A rational local energy for a quadratic-plus-quartic potential on the half-line

(a) A particle on the half-line x > 0, with ψ(0) = 0, has H = −d²/dx² + V with V = 4x⁴ − x²/4 (ħ²/2m = 1). E₀ is its lowest energy. Bound E₀ by Barta's inequality, with a polynomial factor in the positive function, and by a trial state.
(b) As in (a), with V = 9x⁴ − x²/4.

Bounds are rounded outwards (lower ones down, upper ones up). Gaps and percentages come from the rounded numbers as printed.

(a) Writing ψ = xf(x) makes f a radial function in 3 dimensions, with ∇²f = f″ + 2f′/x and weight x².

If f > 0 and U = Hf/f, the energy of any gf is ∫f²(g′² + Ug²) with the same weight, so E₀ ≥ inf U.

Take f = φ = e^(−x²). Then
  f′/φ = −2x
  ∇²f/φ = 4x² − 6
  U = 4x⁴ − 17x²/4 + 6
  U − 29/6 = 4x⁴ − 17x²/4 + 7/6 = 4(x² − 17/32)² + 29/768 ≥ 0
so E₀ ≥ 29/6 > 4.833.

Take f = (1 + 7x²/10)φ with φ = e^(−33x²/20). Then
  f′/φ = −231x³/100 − 19x/10
  ∇²f/φ = 7623x⁴/1000 − 132x²/25 − 57/10
  U = (14x⁶/5 − 1899x⁴/500 + 503x²/100 + 57/10)/(1 + 7x²/10)
  (7x² + 10)(U − 167/30) = 28x⁶ − 1899x⁴/50 + 34x²/3 + 4/3 = 28x²(x² − 7/10)² + (61/50)(x² − 1)² + 4x²/75 + 17/150 ≥ 0
so E₀ ≥ 167/30 > 5.566.

Upper bound. The mean energy of any trial state is at least E₀. The state f = e^(−ax²/2) has ⟨xⁿ⁺²⟩/⟨xⁿ⟩ = (n + 3)/(2a), and kinetic energy 3a/2. So ⟨H⟩ = 3a/2 + 15/a² − 3/(8a), which has a minimum near a = 2.68, and a = 5/2 gives E₀ ≤ 15/4 + 12/5 − 3/20 = 6.

A more flexible state does better. Take f = (1 + x²)φ with φ = e^(−15x²/8), so that f′/φ = −15x³/4 − 7x/4. Averaging over the normalized φ², ⟨xⁿ⁺²⟩/⟨xⁿ⟩ = 2(n + 3)/15, so ⟨x²⟩ = 2/5, ⟨x⁴⟩ = 4/15, ⟨x⁶⟩ = 56/225 and ⟨x⁸⟩ = 112/375. Then
  norm = ⟨x⁴ + 2x² + 1⟩ = 4/15 + 4/5 + 1 = 31/15
  kinetic = ⟨225x⁶/16 + 105x⁴/8 + 49x²/16⟩ = 7/2 + 7/2 + 49/40 = 329/40
  potential = ⟨4x⁸ + 31x⁶/4 + 7x⁴/2 − x²/4⟩ = 448/375 + 434/225 + 14/15 − 1/10 = 8903/2250
and E₀ ≤ (329/40 + 8903/2250)/(31/15) < 5.895.

So 5.566 ≤ E₀ ≤ 5.895, a gap of 5.6% of the zero-point energy (5.89). Numerically (uncertified) E₀ ≈ 5.8887. On the same scale the lower bounds 4.833 and 5.566 miss it by 18% and 5.5%, and the upper bounds 6.000 and 5.895 by 1.9% and 0.11%.

(b) Take f = φ = e^(−3x²/2). Then
  f′/φ = −3x
  ∇²f/φ = 9x² − 9
  U = 9x⁴ − 37x²/4 + 9
  U − 33/5 = 9x⁴ − 37x²/4 + 12/5 = 9(x² − 37/72)² + 67/2880 ≥ 0
so E₀ ≥ 33/5 = 6.6.

Take f = (1 + x²)φ with φ = e^(−9x²/4). Then
  f′/φ = −9x³/2 − 5x/2
  ∇²f/φ = 81x⁴/4 − 45x²/4 − 15/2
  U = (9x⁶ − 23x⁴/2 + 11x² + 15/2)/(1 + x²)
  (x² + 1)(U − 37/5) = 9x⁶ − 23x⁴/2 + 18x²/5 + 1/10 = 9x²(x² − 2/3)² + (1/2)(x² − 2/5)² + 1/50 ≥ 0
so E₀ ≥ 37/5 = 7.4.

Take f = (1 + 3x²/2 + 14x⁴/15)φ with φ = e^(−17x²/6). Then
  f′/φ = −238x⁵/45 − 143x³/30 − 8x/3
  ∇²f/φ = 4046x⁶/135 − 901x⁴/90 − 157x²/18 − 8
  U = (42x⁸/5 − 451x⁶/27 + 6709x⁴/360 + 305x²/36 + 8)/(1 + 3x²/2 + 14x⁴/15)
  (28x⁴ + 45x² + 30)(U − 77/10) = 252x⁸ − 4510x⁶/9 + 20609x⁴/60 − 277x²/3 + 9 = (x² − 3/4)²[252(x² − 1/4)² + 26x²/9 + 1/4] + 16x⁴/15 + 11x²/12 ≥ 0
so E₀ ≥ 77/10 = 7.7.

Upper bound. The state f = e^(−ax²/2) has ⟨xⁿ⁺²⟩/⟨xⁿ⟩ = (n + 3)/(2a), and kinetic energy 3a/2. So ⟨H⟩ = 3a/2 + 135/(4a²) − 3/(8a), which has a minimum near a = 3.53, and a = 7/2 gives E₀ ≤ 21/4 + 135/49 − 3/28 = 387/49 < 7.898.

A more flexible state does better. Take f = (1 + 4x²/3)φ with φ = e^(−5x²/2), so that f′/φ = −20x³/3 − 7x/3. Averaging over the normalized φ², ⟨xⁿ⁺²⟩/⟨xⁿ⟩ = (n + 3)/10, so ⟨x²⟩ = 3/10, ⟨x⁴⟩ = 3/20, ⟨x⁶⟩ = 21/200 and ⟨x⁸⟩ = 189/2000. Then
  norm = ⟨16x⁴/9 + 8x²/3 + 1⟩ = 4/15 + 4/5 + 1 = 31/15
  kinetic = ⟨400x⁶/9 + 280x⁴/9 + 49x²/9⟩ = 14/3 + 14/3 + 49/30 = 329/30
  potential = ⟨16x⁸ + 212x⁶/9 + 25x⁴/3 − x²/4⟩ = 189/125 + 371/150 + 5/4 − 3/40 = 15481/3000
and E₀ ≤ (329/30 + 15481/3000)/(31/15) = 48381/6200 < 7.804.

So 7.700 ≤ E₀ ≤ 7.804, a gap of 1.3% of the zero-point energy (7.80). Numerically (uncertified) E₀ ≈ 7.7949. On the same scale the lower bounds 6.600, 7.400 and 7.700 miss it by 15%, 5.1% and 1.2%, and the upper bounds 7.898 and 7.804 by 1.3% and 0.12%.